The best shape of cluster for the ionic t–V model on the NbO net at n = 1/2

Spinless fermions move on an infinite three-dimensional lattice with sites A, B, C, D, E and F in each cell. Each cell's bonds, with the far end's cell offset in brackets, are F–A(1,0,0), F–B(1,0,0), E–A(0,1,0), E–C(0,1,0), D–B(0,0,1), D–C(0,0,1), E–A(1,1,0), F–A(1,1,0), D–B(1,0,1), F–B(1,0,1), D–C(0,1,1), E–C(0,1,1). Each site has four bonds.

  H = Σ_bonds [−t T_ij + V q_i q_j] + Σ_sites ε q_i,

with T_ij = c†_i c_j + h.c. and q_i = n_i − ½. Here t = 1 and V = 1.5; ε = −2 on A, B and C; ε = 2 on D, E and F. There are n = 1/2 fermions per site, or 3 per cell, and e is the ground-state energy per site.

Which of these clusters of nine sites gives the highest lower bound on e? Sites are named by position, so B100 is site B of cell (1,0,0).
  (a) D000 E000 B001 C001 F010 C011 E100 B101 A110
  (b) D000 E000 F000 B001 C001 A010 C010 B101 A110
  (c) D000 E000 F000 B001 E001 A011 C011 B101 A111
  (d) D000 E000 F000 B001 C001 E001 A010 C011 B101
  (e) D000 E000 B001 E001 A010 D010 A011 B011 C011
  (f) D000 E000 F000 E001 F010 C011 D100 B101 A110
  (g) D000 E000 F000 E001 D010 C011 B101 A110 A111
  (h) D000 E000 F000 E001 F001 C011 B101 A110 A111
  (i) D000 D001 E001 F001 C011 C012 B101 B102 A111

Bounds are rounded outwards (lower ones down, upper ones up). Gaps come from the printed numbers.

Averaging a ground state over the lattice's symmetries keeps its energy and gives equivalent terms equal means. The equivalent sites are A ~ B ~ C and D ~ E ~ F. So if a cluster operator h has the same total coefficient, for each type of term, as one cell of H − μ Σ q_i, then 6e = ⟨h⟩, which is at least the lowest level λ of h over all sectors of particle number. Each bound has its own best μ, and a cluster's means refer to a mixture of the lowest states of h with the right density. A cell has twelve bonds, so with the sites numbered as listed, equal weights are:
cluster | bonds | shape | weight of a bond | of a site (A, D)
(a) | 13 14 16 18 26 29 59 79 | tree | 3/2 | 3/5, 3/4
(b) | 14 15 18 26 27 29 38 39 | tree | 3/2 | 1/2, 1
(c) | 14 17 18 27 38 56 57 59 | tree | 3/2 | 3/5, 3/4
(d) | 14 15 18 19 27 28 39 68 | tree | 3/2 | 3/5, 3/4
(e) | 13 19 25 29 47 49 68 69 | tree | 3/2 | 3/5, 3/4
(f) | 16 18 26 29 38 39 46 59 78 | 6-ring, three dangling sites | 4/3 | 1, 1/2
(g) | 16 17 26 28 37 38 46 49 56 | 6-ring, three dangling sites | 4/3 | 3/4, 3/5
(h) | 16 17 26 28 37 38 46 49 57 59 | two 6-rings | 6/5 | 3/4, 3/5
(i) | 15 17 26 28 35 36 39 47 48 49 | two 6-rings | 6/5 | 3/5, 3/4

Upper bounds come from trial states. Uncorrelated sites, filled at random so as to minimize just the on-site terms, have energy −1.75. A Hartree–Fock state with about equal densities on equivalent sites gives e ≤ −1.9694. Separate rods holding 3/4 of the bonds, in matrix-product states of bond dimension 50, give e ≤ −1.9129. A gap is the distance from a lower bound to −1.9694, relative to the energy −1.75 + 1.9694 = 0.2194 gained over the uncorrelated sites.

Each bound is at its best μ. N lists the particle numbers in one optimal mixture, with uncertified probabilities.
cluster | equal weights | optimized weights | gap | N | seconds
(a) | −2.1691 | −1.9833 | 6.3% | 2 (0.019), 3 (0.022), 4 (0.013), 5 (0.902), 6 (0.028), 7 (0.012), others (0.004) | 0.4
(b) | −2.1177 | −2.0749 | 48% | 2 (0.01), 3 (0.07), 6 (0.92) | 0.2
(c) | −2.2021 | −2.0686 | 45% | 3 (0.03), 4 (0.05), 5 (0.89), 6 (0.03) | 0.4
(d) | −2.1937 | −1.9822 | 5.8% | 2 (0.02), 3 (0.02), 4 (0.01), 5 (0.91), 7 (0.03), others (0.01) | 0.5
(e) | −2.2197 | −1.9825 | 6.0% | 4 (0.13), 5 (0.84), 8 (0.03) | 0.2
(f) | −2.0732 | −2.0671 | 45% | 3 (0.92), 6 (0.08) | 0.1
(g) | −2.1647 | −1.9828 | 6.1% | 3 (0.04), 4 (0.93), 7 (0.03) | 0.4
(h) | −2.1309 | −2.0698 | 46% | 4 (0.969), 6 (0.010), 7 (0.020), others (0.001) | 0.2
(i) | −2.1309 | −2.0698 | 46% | 2 (0.020), 3 (0.010), 5 (0.969), others (0.001) | 0.2

Cluster (d) is best after optimization, while with equal weights (f) is best. More bonds do not settle it: (h) has 10, against 8 in (d). Reweighting helps (e) most, by 0.2372.

The weights of (b), at μ = −4.26, round to
  h = −7.97(T_14 + T_15 + T_26 + T_27)/4 − 3.91(T_18 + T_29)/2 − 0.12(T_38 + T_39)/2 + 11.54(q_1 q_4 + q_1 q_5 + q_2 q_6 + q_2 q_7)/4 + 6.6(q_1 q_8 + q_2 q_9)/2 − 0.14(q_3 q_8 + q_3 q_9)/2 + 4.6(q_4 + q_5 + q_6 + q_7)/4 + 2.18(q_8 + q_9)/2 + 18.69(q_1 + q_2)/2 + 0.09 q_3.
With 0, 1, 2, … fermions the lowest levels are about −8.28, −10.36, −12.445, −12.446, −12.446, −12.440, −12.449, −12.406, 2.44, 17.28. The proved minimum gives e ≥ −12.4493/6 ≥ −2.0749.

For (d), at μ = −4.43, h is the sum over rows of the coefficient times the average of the operators.
operators | equal share | mean at equal shares (uncertified) | optimized coefficient, rounded
T_ij, total −12:
  T_14, T_15 | 1/4 | 0.38 | −6.23
  T_18 | 1/8 | 0.25 | −2.71
  T_19 | 1/8 | 0.28 | −2.92
  T_27 | 1/8 | 0.55 | 0
  T_28 | 1/8 | 0.32 | −0.06
  T_39 | 1/8 | 0.56 | −0.02
  T_68 | 1/8 | 0.47 | −0.06
q_i q_j, total 18:
  q_1 q_4, q_1 q_5 | 1/4 | −0.19 | 6.21
  q_1 q_8 | 1/8 | −0.16 | 7.11
  q_1 q_9 | 1/8 | −0.17 | 4.9
  q_2 q_7 | 1/8 | −0.23 | 0
  q_2 q_8 | 1/8 | −0.18 | −0.09
  q_3 q_9 | 1/8 | −0.24 | −0.03
  q_6 q_8 | 1/8 | −0.22 | −0.1
q_i on A, B and C, total 7.29:
  q_4, q_5 | 2/5 | 0.41 | 2.71
  q_7 | 1/5 | 0.41 | 0
  q_8 | 1/5 | 0.39 | 2.61
  q_9 | 1/5 | 0.39 | 1.97
q_i on D, E and F, total 19.29:
  q_1 | 1/4 | −0.37 | 19.19
  q_2 | 1/4 | −0.38 | 0.04
  q_3 | 1/4 | −0.41 | 0.01
  q_6 | 1/4 | −0.44 | 0.05
The levels are about −8.79, −11.892, −11.893, −11.893, −11.893, −11.895, −11.895, −11.895, −11.884, 17.79. The proved minimum gives e ≥ −11.8953/6 ≥ −1.9826. A separate certificate, not shown, has less rounded coefficients, and its own minimum over all particle numbers gives −1.9822. Equal weights let ⟨T_39⟩ exceed ⟨T_18⟩ by 0.31, and the optimum brings both to about 0.23. Site 7 ends up unused.

The gap 0.0128 of (d) splits among the terms of H by the difference of their uncertified means:
term | coefficient per site | mean in the bound | in the best trial state | part of the gap
T_ij | −2 | 0.22791 | 0.20689 | 0.04204
q_i q_j | 3 | −0.21293 | −0.21627 | −0.01002
q_i on A, B and C | −1 | 0.44375 | 0.45340 | −0.00965
q_i on D, E and F | 1 | −0.44375 | −0.45340 | −0.00965
These approximate parts add up to 0.01272.

Two shapes can share H, each adding its own λ. Pairing (d) with (a), (b), (c), (e), (f), (g), (h) or (i) gains nothing at this precision.

Result: −1.9822 ≤ e ≤ −1.9694, a gap of 5.8%. The lower bound comes from the separate certificate for cluster (d).

With V tripled, the optimized bounds become (a) −3.3668, (b) −3.4205, (c) −3.4164, (d) −3.3658, (e) −3.3662, (f) −3.4174, (g) −3.3664, (h) −3.4181 and (i) −3.4181, so the lead is unchanged.